Spin-3/2 Ising model on the hcp lattice, with J₁, J₁′, h and D

The infinite hcp lattice consists of the integer points (x, y, z) with x − y ≡ 0 mod 3 for even z and x − y ≡ 1 mod 3 for odd z, with metric R² = x² + xy + y² + 2z². Each site has a doubled spin S = ±1 or ±3, and H = Σ J SᵢSⱼ + Σ D Sᵢ² − Σ h Sᵢ, counting each pair once, with couplings labelled by symmetry class.

class | R² | example | pairs per site
1 | 3 | (0,0,0) to (1,1,0), Δz = 0 | 3
1′ | 3 | (0,0,0) to (1,0,1), Δz = ±1 | 3

Bound the ground-state energy per site, E₀, for (J₁, J₁′, h, D) = (3, 2, 15, 6), (8, 9, 281, 8), (4, −1, 20, 1), (10, 8, 74, 15), (8, 4, 141, 13), (8, 5, 51, 13) and (5, 1, 91, 5).

With spatial averages M = ⟨S⟩, Q = ⟨S²⟩ and C = ⟨SᵢSⱼ⟩, the energy per site is E = 3J₁C₁ + 3J₁′C₁′ − hM + DQ. An inequality that holds in every state of a small cluster can be averaged over all the cluster's symmetry images. That makes it a linear constraint on these moments in any configuration, periodic or not. Below, a, b, c, … are the values on a cluster's sites, in order, and brackets give the classes of their pairs. Each step adds a constraint that the last optimum violates, and minimizes E again. The steps were picked from a wider search, with the final certificate known.

For (3, 2, 15, 6), E = −15M + 6Q + 9C₁ + 6C₁′. Term by term, E ≥ −174 at the moments (M, Q, C₁, C₁′) = (3, 1, −9, −9).
On the site a (0,0,0), ⟨(a−2)²⟩ = 4 − 4M + Q ≥ 1, as the sum is odd, so L₁ = 3 − 4M + Q ≥ 0. It was −8 at the last optimum; now linear programming gives E ≥ −144 at (1, 1, −9, −9).
On (0,0,0), (1,1,0) [in class 1], (a+b−1)² ≥ 1 gives L₂ = −2M + Q + C₁ ≥ 0. It was −10; now E ≥ −81 at (0, 9, −9, −9).
On the equilateral triangle a (0,0,0), b (1,1,0), c (1,0,1) [ab in class 1; ac, bc in 1′], (a+b+c)² ≥ 1 gives L₃ = −1 + 3Q + 2C₁ + 4C₁′ ≥ 0. It was −28; now E ≥ −48 at (3, 9, −3, −5).
On (0,0,0), (1,0,1) [in class 1′], (a+b−1)² ≥ 1 gives L₄ = −2M + Q + C₁′ ≥ 0. It was −2; now E ≥ −46 at (7/3, 9, −13/3, −13/3).
On (0,0,0), (1,1,0), (−1,2,0) [all pairs in class 1], (a+b+c−2)² ≥ 1 gives L₅ = 1 − 4M + Q + 2C₁ ≥ 0. It was −8; now E ≥ −20 at (5/3, 9, −5/3, −17/3).
On the sites of L₃, (a+b+c−2)² ≥ 1 gives L₆ = 3 − 12M + 3Q + 2C₁ + 4C₁′ ≥ 0. It was −16; now E ≥ −16 at (1/3, 9, −13/3, −13/3).
On the regular tetrahedron a (2,−1,0), b (0,0,0), c (1,1,0), d (1,0,1) [ab, ac, bc in 1; ad, bd, cd in 1′], ⟨(a+b+c+d−1)²⟩ = 1 − 8M + 4Q + 6C₁ + 6C₁′ ≥ 1, so L₇ = −4M + 2Q + 3C₁ + 3C₁′ ≥ 0. It was −28/3; now E ≥ −3/2 at (1/2, 1, 0, 0).
The certificate is E + 3/2 = (51/32)L₅ + (3/32)L₆ + (15/8)L₇ + (3/8)(−1 + Q), in which no term is negative. From above, a search of periodic cells suggests S = −1 at (0,0,0), (0,2,1); otherwise S = +1, with periods (0,0,2), (2,2,0), (−2,4,0) (8-site cell). Per cell SᵢSⱼ sums to 0 over 24 and 0 over 24 pairs, which matches the optimum, so E₀ = −3/2.
Relative to the ordering energy (a uniformly random configuration’s energy minus this one’s), 30 + 3/2 = 63/2, the gap went 548%, 452%, 252%, 148%, 141%, 59%, 46%, 0, and dropping one constraint reopens it to 31% (L₅) or 46% (L₇). Dropping just L₆ costs nothing. For general couplings the multipliers are (30J₁ − 42J₁′ + 3h)/32 on L₅, (6J₁′ + 3h − 18J₁)/32 on L₆, (6J₁ + 6J₁′ − h)/8 on L₇ and (8D − 6J₁ − 6J₁′ − h)/8 on (−1 + Q). Varying h alone, the proof holds for 14 ≤ h ≤ 18. Below 14 the structure is beaten by S = −1 where y ≡ 0 mod 3; otherwise S = +1 (6-site cell), with moments (1/3, 1, −1/3, 1/9).

For (8, 9, 281, 8), E = −281M + 8Q + 24C₁ + 27C₁′. With L₁ to L₇, E ≥ −720 at (3, 9, 1, 1).
On the sites of L₄, −3a − 3b + ab ≥ −9 in all 4² states, so L₈ = 9 − 6M + C₁′ ≥ 0. It was −8; now E ≥ −504 at (3, 9, 1, 9).
On the sites of L₂, −3a − 3b + ab ≥ −9 in all 4² states, so L₉ = 9 − 6M + C₁ ≥ 0. It was −8; now E ≥ −388 at (5/3, 11/3, 1, 1).
On the sites of L₇, ⟨(a+b+c+d−7)²⟩ = 49 − 56M + 4Q + 6C₁ + 6C₁′ ≥ 1, so L₁₀ = 24 − 28M + 2Q + 3C₁ + 3C₁′ ≥ 0. It was −28/3; now E ≥ −1419/4 at (9/4, 6, 9/2, 9/2).
On the sites of L₇, ⟨(a+b+c+d−9)²⟩ = 81 − 72M + 4Q + 6C₁ + 6C₁′ ≥ 1, so L₁₁ = 40 − 36M + 2Q + 3C₁ + 3C₁′ ≥ 0. It was −2; now E ≥ −353 at (2, 7, 3, 3).
The certificate is E + 353 = 15L₈ + 12L₉ + (25/8)L₁₀ + (7/8)L₁₁. Take S = −1 at (0,0,0), (0,2,1); otherwise S = +3, with periods (0,0,2), (2,2,0), (−2,4,0) (8-site cell). Per cell SᵢSⱼ sums to 72 over 24 and 72 over 24 pairs, which matches the optimum, so E₀ = −353.
Relative to the ordering energy, 40 + 353 = 393, the gap went 93%, 38%, 8.9%, 0.45%, 0, and dropping one constraint reopens it to 9.7% (L₈), 4.1% (L₉), 4.8% (L₁₀) or 0.45% (L₁₁). As M = 2 + (1/8)L₁₀ − (1/8)L₁₁, any configuration within ε of E₀ has 2 − (1/7)ε ≤ M ≤ 2 + (1/25)ε.

For (4, −1, 20, 1), E = −20M + Q + 12C₁ − 3C₁′. With L₁ to L₁₁, E ≥ −86 at (−2, 9, −9, 9).
On the sites of L₃, (a+b−c)² ≥ 1 gives L₁₂ = −1 + 3Q + 2C₁ − 4C₁′ ≥ 0. It was −28; now E ≥ −65 at (−2, 9, −9, 2).
On the sites of L₅, (a+b+c)² ≥ 1 gives L₁₃ = −1 + 3Q + 6C₁ ≥ 0. It was −28; now E ≥ −188/3 at (1/3, 9, −13/3, 13/3).
On the sites of L₅, ab + ac + bc ≥ −9 in all 4³ states, so L₁₄ = 3 + C₁ ≥ 0. It was −4/3; now E ≥ −62 at (1, 9, −3, 5).
On the regular tetrahedron a (2,−1,0), b (0,0,0), c (1,1,0), d (1,0,1), add these lines, whose means follow the arrows:
  3d − 3(a + b + c) → −6M
  ab + ac + bc → 3C₁
  −(ad + bd + cd) → −3C₁′
Over 4⁴ states the least sum is −18, so L₁₅ = 6 − 2M + C₁ − C₁′ ≥ 0. It was −4; now E ≥ −50 at (1, 9, −3, 1).
The certificate is E + 50 = L₅ + (5/3)L₉ + (16/3)L₁₄ + 3L₁₅. Take S = −3 where x ≡ 0 mod 3; otherwise S = +3 (6-site cell). Per cell SᵢSⱼ sums to −54 over 18 and 18 over 18 pairs, which matches the optimum, so E₀ = −50.
Relative to the ordering energy, 5 + 50 = 55, the gap went 65%, 27%, 23%, 22%, 0, and dropping one constraint reopens it to 4.8% (L₅), 4.8% (L₁₄) or 22% (L₁₅). Dropping just L₉ costs nothing. For general couplings the multipliers are D on L₅, (6J₁′ + h − 4D)/6 on L₉, (18J₁ + 12J₁′ − h − 8D)/6 on L₁₄ and −3J₁′ on L₁₅. Varying h alone, the proof holds for 10 ≤ h ≤ 52.

For (10, 8, 74, 15), E = −74M + 15Q + 30C₁ + 24C₁′. With L₁ to L₁₅, E ≥ −69 at (1, 9, −3, −5/3).
On the sites of L₇, ⟨(a+b+c+d−3)²⟩ = 9 − 24M + 4Q + 6C₁ + 6C₁′ ≥ 1, so L₁₆ = 4 − 12M + 2Q + 3C₁ + 3C₁′ ≥ 0. It was −4; now E ≥ −48 at (1/2, 9, −3, −7/3).
On the sites of L₁₅, add:
  −8d − 12(a + b + c) → −44M
  3(a² + b² + c²) + d² → 10Q
  6(ab + ac + bc) → 18C₁
  4(ad + bd + cd) → 12C₁′
Over 4⁴ states the least sum is −12, so L₁₇ = 6 − 22M + 5Q + 9C₁ + 6C₁′ ≥ 0. It was −1; now E ≥ −46 at (1/2, 9, −8/3, −8/3).
On the sites of L₁₅, add:
  −3(a + b + c + d) → −12M
  ab + ac + bc → 3C₁
  ad + bd + cd → 3C₁′
Over 4⁴ states the least sum is −18, so L₁₈ = 6 − 4M + C₁ + C₁′ ≥ 0. It was −4/3; now E ≥ −40 at (1/2, 7, −2, −2).
The certificate is E + 40 = (9/4)L₇ + (1/4)L₁₆ + 2L₁₇ + (9/2)L₁₈. Take S = −3 at (0,0,0), (0,2,1); S = −1 at (0,3,0), (2,1,1); otherwise S = +3, with periods (0,0,2), (2,2,0), (−2,4,0) (8-site cell). Per cell SᵢSⱼ sums to −48 over 24 and −48 over 24 pairs, which matches the optimum, so E₀ = −40.
Relative to the ordering energy, 75 + 40 = 115, the gap went 25%, 7.0%, 5.2%, 0, and dropping one constraint reopens it to 8.5% (L₇), 0.52% (L₁₆), 5.2% (L₁₇) or 5.2% (L₁₈). The simpler choice of S = −3 where x + y ≡ 0 mod 2; otherwise S = +3 (4-site cell) has moments (0, 9, −3, −3), so the certificate's nonzero terms are L₁₆ = 4 and L₁₇ = 6, and it lies (1/4)·4 + 2·6 = 13 above the lower bound.

For (8, 4, 141, 13), E = −141M + 13Q + 24C₁ + 12C₁′. With L₁ to L₁₈, E ≥ −461/4 at (5/4, 7, −3/2, 1/2).
On the sites of L₅, (a+b+c−4)² ≥ 1 gives L₁₉ = 5 − 8M + Q + 2C₁ ≥ 0. It was −1; now E ≥ −437/4 at (5/4, 7, −1, 0).
On the sites of L₇, ⟨(2a+2b+2c+d−10)²⟩ = 100 − 140M + 13Q + 24C₁ + 12C₁′ ≥ 1, so L₂₀ = 99 − 140M + 13Q + 24C₁ + 12C₁′ ≥ 0. It was −9; now E ≥ −302/3 at (5/3, 19/3, 1, 7/3).
On a cluster of 4 sites, optimized weights (not listed), checked on all 4⁴ states, give L₂₁ = 54 − 66M + 5Q + 9C₁ + 6C₁′ ≥ 0. It was −4/3; now E ≥ −201/2 at (3/2, 3, 2, 2).
The certificate is E + 201/2 = (3/16)L₁₉ + (15/16)L₂₀ + (1/8)L₂₁. Take S = +3 at (0,0,0), (0,2,1); otherwise S = +1, with periods (0,0,2), (2,2,0), (−2,4,0) (8-site cell). Per cell SᵢSⱼ sums to 48 over 24 and 48 over 24 pairs, which matches the optimum, so E₀ = −201/2.
Relative to the ordering energy, 65 + 201/2 = 331/2, the gap went 8.9%, 5.3%, 0.10%, 0, and dropping one constraint reopens it to 0.14% (L₁₉), 3.0% (L₂₀) or 0.10% (L₂₁). The simpler choice of S = +3 where x + y ≡ 0 mod 3; otherwise S = +1 (6-site cell) has moments (5/3, 11/3, 7/3, 25/9), so the certificate's nonzero term is L₂₀ = 8/3, and it lies (15/16)·(8/3) = 5/2 above the lower bound.

For (8, 5, 51, 13), E = −51M + 13Q + 24C₁ + 15C₁′. With L₁ to L₂₁, E ≥ −323/21 at (5/21, 19/3, −3, −19/21).
On the sites of L₇, ⟨(2a+2b+2c+d−2)²⟩ = 4 − 28M + 13Q + 24C₁ + 12C₁′ ≥ 1, so L₂₂ = 3 − 28M + 13Q + 24C₁ + 12C₁′ ≥ 0. It was −88/21; now E ≥ −423/29 at (9/29, 213/29, −3, −43/29).
On a (2,−1,0), b (0,0,0), c (−2,1,0), d (1,1,0), e (−1,2,0), f (0,3,0), g (1,0,1), k (−1,1,1), l (0,2,1), add:
  −4(g + k + l) − 8(a + c + f) − 16(b + d + e) → −84M
  7(b² + d² + e²) + 3(a² + c² + f²) + 2(g² + k² + l²) → 36Q
  8(ab + ad + bc + bd + be + ce + de + df + ef) + 4(gk + gl + kl) → 84C₁
  4(ag + bg + bk + ck + dg + dl + ek + el + fl) → 36C₁′
Over 4⁹ states the least sum is −64, so L₂₃ = 16 − 21M + 9Q + 21C₁ + 9C₁′ ≥ 0. It was −22/29; now E ≥ −1319/91 at (29/91, 635/91, −775/273, −379/273).
The certificate is E + 1319/91 = (8/91)L₇ + (185/91)L₁₇ + (11/91)L₂₂ + (11/91)L₂₃. Take S = −1 where 2y + 7z ≡ 0, 1 mod 14; S = +1 for 4, 11; S = −3 for 3, 6, 9, 12; otherwise S = +3 (14-site cell). Per cell SᵢSⱼ sums to −110 over 42 and −46 over 42 pairs, and the moments are (3/7, 47/7, −55/21, −23/21), so −1319/91 ≤ E₀ ≤ −97/7. The gap, (8/91)·(4/7) + (11/91)·(16/7) + (11/91)·(18/7) = 58/91, comes from L₇ = 4/7, L₂₂ = 16/7 and L₂₃ = 18/7. The search did not close it.
Relative to the ordering energy, 65 + 97/7 = 552/7, the gap went 1.9%, 0.92%, 0.81%, and dropping one constraint widens it to 0.99% (L₇), 6.6% (L₁₇), 1.3% (L₂₂) or 0.92% (L₂₃). The simpler choice of S = −1 at (0,0,0), (0,2,1); otherwise S = +1, with periods (0,0,2), (2,2,0), (−2,4,0) (8-site cell) has moments (1/2, 1, 0, 0), so the certificate's nonzero terms are L₂₂ = 2 and L₂₃ = 29/2, and it lies (11/91)·2 + (11/91)·(29/2) = 363/182 above the lower bound.

For (5, 1, 91, 5), E = −91M + 5Q + 15C₁ + 3C₁′. With L₁ to L₂₃, E ≥ −99 at (2, 5, 3, 13/3).
On the sites of L₅, (a+b+c−6)² ≥ 1 gives L₂₄ = 35 − 36M + 3Q + 6C₁ ≥ 0. It was −4; now E ≥ −292/3 at (5/3, 19/3, 1, 23/9).
On a cluster of 6 sites, optimized weights (not listed), checked on all 4⁶ states, give L₂₅ = 95 − 112M + 9Q + 18C₁ + 6C₁′ ≥ 0. It was −4/3; now E ≥ −290/3 at (5/3, 19/3, 1, 25/9).
The certificate is E + 290/3 = 5L₉ + (1/4)L₁₉ + (1/12)L₂₄ + (1/2)L₂₅. Take S = −1 where y ≡ 0 mod 3; otherwise S = +3 (6-site cell). Per cell SᵢSⱼ sums to 18 over 18 and 50 over 18 pairs, which matches the optimum, so E₀ = −290/3.
Relative to the ordering energy, 25 + 290/3 = 365/3, the gap went 1.9%, 0.55%, 0, and dropping one constraint reopens it to 5.4% (L₉), 0.22% (L₁₉), 0.27% (L₂₄) or 0.55% (L₂₅). As C₁ = 1 + L₉ + (3/2)L₁₉ − (1/2)L₂₄, any configuration within ε of E₀ has 1 − 6ε ≤ C₁ ≤ 1 + 6ε.

The searches whose results were kept took 1 s.